¹¹⁷Cs in the d5/2–g7/2 shell model with a contact force

¹¹⁷Cs is modelled as five protons and twelve neutrons outside an inert ¹⁰⁰Sn core, in the finite basis of the orbits 1d5/2 and 0g7/2 at ε = 0 and 0.2 MeV. They interact only through the contact force −C b³ δ(r₁ − r₂), for oscillator orbitals of length b, with C = 120 MeV for pairs of isospin 0 and 80 MeV for isospin 1. Bound the ground-state energy E, the lowest of 14,835 levels.

Bounds are rounded outwards (lower ones down, upper ones up). Gaps come from the printed numbers, and each set of other percentages is rounded to sum to 100%, counting any unlisted rest.

Diagonal elements of the interaction V, in MeV:
d5/2–d5/2, J = 0…5: −2.80, −2.28, −0.64, −1.28, −0.27, −2.00
d5/2–g7/2, J = 1…6: −3.23, −1.17, −0.78, −0.80, −0.34, −1.03 (T = 0) and 0, −0.10, 0, −0.22, 0, −0.59 (T = 1)
g7/2–g7/2, J = 0…7: −3.06, −2.41, −0.73, −1.13, −0.36, −1.08, −0.18, −1.87
Between J = 0 pairs in d5/2, g7/2, V ≈ [−2.80, −1.45; −1.45, −3.06].

Average over all determinants of protons (d5/2)⁵, neutrons (d5/2)⁶ (g7/2)⁶. Pair counts times means of the unrounded V, isospin 0 then 1, are 17.5·(−1.7982) + 37.5·(−0.5595) for d5/2–d5/2, 15·(−0.9424) + 51·(−0.2094) for d5/2–g7/2 and 15·(−0.4375) for g7/2–g7/2. With Σε = 1.2, this centroid gives E ≤ −82.62.

H is the sum over 136 pairs of V + (ε₁ + ε₂)/16, whose lowest eigenvalues, with their (J, T), are at least −4.374 (0, 1), −4.164 (1, 0), −2.659 (1, 0) and −2.027 (5, 0). So E ≥ 136·(−4.374) ≥ −594.87. By Sasaki's bound one pair state holds at most (17 − 1)/2 = 8 pairs, so filling the multiplets gives E ≥ 24·(−4.374) + 24·(−4.164) + 24·(−2.659) + 64·(−2.027) ≥ −398.46.

Minimizing ⟨H⟩ over two-body density matrices that obey necessary conditions gives a lower bound. Coupled to good angular momentum, the matrix has 43 entries, with ⟨T²⟩ ≥ 63/4. D, Q and G require ⟨O†O⟩ ≥ 0 for O = aa, a†a† and a†a, and T1 and T2 require ⟨O†O + OO†⟩ ≥ 0 for a†a†a† and a†a†a, in blocks labelled by the rank and isospin of O. Where a row's optimum clearly violates a block not yet imposed, one is named. The last row gives up isospin averaging, to fix exactly Z = 5 valence protons.
conditions | blocks, largest size | E ≥ | gap | violated eigenvalue | time
D | 14, 3 | −594.78 | 11034% | G(1, 0): −9.7 | 20 ms
DQ | 28, 3 | −288.56 | 4377% | G(1, 0): −3.5 | 30 ms
DG | 30, 4 | −102.91 | 341% | Q(2, 0): −0.22 | 50 ms
DQG | 44, 4 | −99.21 | 261% | T2(1/2, 1/2): −0.26 | 60 ms
+T1 | 63, 17 | −98.79 | 252% | T2(1/2, 1/2): −0.23 | 0.1 s
+T2 | 84, 49 | −91.72 | 98% | – | 0.6 s
+sharp Z | 88, 97 | −89.66 | 53% | – | 7 s
From above, Hartree–Fock (0.1 s) gives −84.07 and diagonalization (14,835 states, 2 s) gives −87.22. So −89.66 ≤ E ≤ −87.22 MeV, with the lower bound from the +sharp Z row, whose own certificate isn't printed. Gaps to that upper bound are shares of 4.60 MeV, the trial state's gain below the centroid.

In the trial state, the DQG certificate's squares make up its gap of 11.99 MeV (G 70%, Q 30%). Of its 16 G blocks, these matter most. Listed, from unrounded values, are the lowest eigenvalue at the DQ optimum, the MeV lost if the block is dropped, its squares' value in the trial state, and the main transitions in its leading square.
block | eigenvalue | loss | value | transitions
(3, 0) | −3.54 | 12 | 0.72 | 70% g7/2→g7/2, 20% d5/2→d5/2, 7% g7/2→d5/2
(1, 0) | −3.54 | 11 | 0.77 | 76% g7/2→g7/2, 14% d5/2→d5/2, 8% g7/2→d5/2
(5, 0) | −3.54 | 7.5 | 0.62 | 46% g7/2→g7/2, 32% g7/2→d5/2, 20% d5/2→g7/2
(1, 1) | −0.92 | 1.7 | 5.03 | 46% g7/2→g7/2, 32% d5/2→d5/2, 13% g7/2→d5/2
(6, 0) | −3.54 | 1.2 | 0.57 | 58% g7/2→d5/2, 41% d5/2→g7/2
(4, 0) | −3.54 | 0.076 | 0.03 | 56% g7/2→d5/2, 44% d5/2→g7/2
(2, 1) | −0.92 | 0.060 | 0.47 | 81% d5/2→d5/2, 19% g7/2→g7/2
(0, 1) | 1.70 | 0.039 | 0.07 | 85% d5/2→d5/2, 15% g7/2→g7/2

The orbits' occupations (uncertified), and the number of pairs in the fullest J = 0 isotriplet, with I the total spin:
optimum | d5/2 | g7/2 | pairs | ⟨I²⟩
DQ | 7.29 | 9.71 | 55.64 | −1262.4
DQG | 7.87 | 9.13 | 3.14 | 0.0
+T1 | 7.41 | 9.59 | 3.31 | 0.0
+T2 | 9.53 | 7.47 | 3.12 | 1.5
Hartree–Fock | 10.97 | 6.03 | 2.50 | 16.1
diagonalization | 9.55 | 7.45 | 2.96 | 8.8

The lowest level of each of these spins, with the same H, has these two lower bounds and upper bound:
I | DQG | +T2, proton number fixed exactly | E ≤
1/2 | −99.19 | −89.64 | −84.47
3/2 | −99.13 | −89.54 | −84.97
5/2 | −99.03 | −89.38 | −87.22
7/2 | −98.89 | −89.14 | −86.97
9/2 | −98.71 | −88.82 | −84.65
11/2 | −98.49 | −88.42 | −84.87
13/2 | −98.20 | −87.92 | −84.04
These figures can't order I = 1/2, 3/2, 7/2, 9/2, 11/2 or 13/2 against I = 5/2.